Four-photon Rabi model with a Kerr term: can a converged truncation be trusted?

A doublet (σz = ±1, σ₊ = σ₋† = |↑⟩⟨↓|) couples to an untruncated oscillator a. In units of a's quantum,
H = a†a + 2.5σz + 0.015a†²a² + 0.01(a⁴ + a†⁴)(σ₊ + σ₋).
Among the states that H connects to |0,↓⟩ (no quanta), the lowest level seems to settle when a few are kept. Is that plateau the sector's ground energy?

Bounds are rounded outwards (lower ones down, upper ones up).

a⁴σ₊ annihilates |0,↓⟩, and a†⁴σ₊ and a†⁴σ₋ alternately generate |0,↓⟩, |4,↑⟩, |8,↓⟩, |12,↑⟩, |16,↓⟩, …. In this chain d(n) = ⟨n|H|n⟩ and β(n) = ⟨n−1|H|n⟩², counting sites from 0.
|8j,↓⟩: d(2j) = 8j − 2.5 + 0.015(8j)(8j−1) = 0.96j² + 7.88j − 2.5, β(2j) = 0.0001(8j)(8j−1)(8j−2)(8j−3).
|8j+4,↑⟩: d(2j+1) = (8j+4) + 2.5 + 0.015(8j+4)(8j+3) = 0.96j² + 8.84j + 6.68, β(2j+1) = 0.0001(8j+4)(8j+3)(8j+2)(8j+1).
Thus d = −2.5, 6.68, 6.34, 16.48, 17.1, 28.2, 29.78, 41.84, … and β = 0, 0.0024, 0.168, 1.188, 4.368, 11.628, 25.5024, 49.14, ….

Cut after sites 1, 2, 3, 4, 6 and 8, the chain gives the upper bounds −2.50026143, −2.50026197, −2.50026197, −2.50026197, −2.50026197 and −2.50026197.

Further along, a flat wave of alternating sign has about this energy:
n | (d(n) + d(n+1))/2 | β(n+1) | β(n+2) | mean d minus both √β
2 | 11.41 | 1.188 | 4.368 | 8.23
4 | 22.65 | 11.628 | 25.5024 | 14.2
10 | 67.89 | 325.8024 | 466.992 | 28.2
20 | 181.69 | 4630.8024 | 5596.536 | 38.8
40 | 553.29 | 69722.4024 | 76845.384 | 12.0
100 | 2820.09 | 2624562.0024 | 2730458.808 | −452
200 | 10438.09 | 41474244.0024 | 42307349.448 | −2506
400 | 40074.09 | 659464968.0024 | 666074026.728 | −11414

Far out, d grows as 0.96j² and √β as 0.64j². Put the amplitudes 1, −1, … on the 6 sites from n = 2j, which have five links between them. The energy is (Σd − 2Σ√β)/6:
j | Σd | Σ√β ≥ | energy ≤
10 | 1265.1 | 411.04 | 73.9
50 | 17556.3 | 8427.04 | 117.1
100 | 63840.3 | 32847.04 | −308.9
200 | 242808.3 | 129687.04 | −2760.9
1000 | 5821752.3 | 3208407.04 | −99176.9
Its leading term is (0.96 − 10·0.64/6)j² ≈ −0.107j², which tends to −∞. So H has no lower bound in this sector, and −2.50026197 is not a ground-state energy.

Longer cuts give −2.50026197 after site 42, −54.67 after site 70 and −817 after site 140.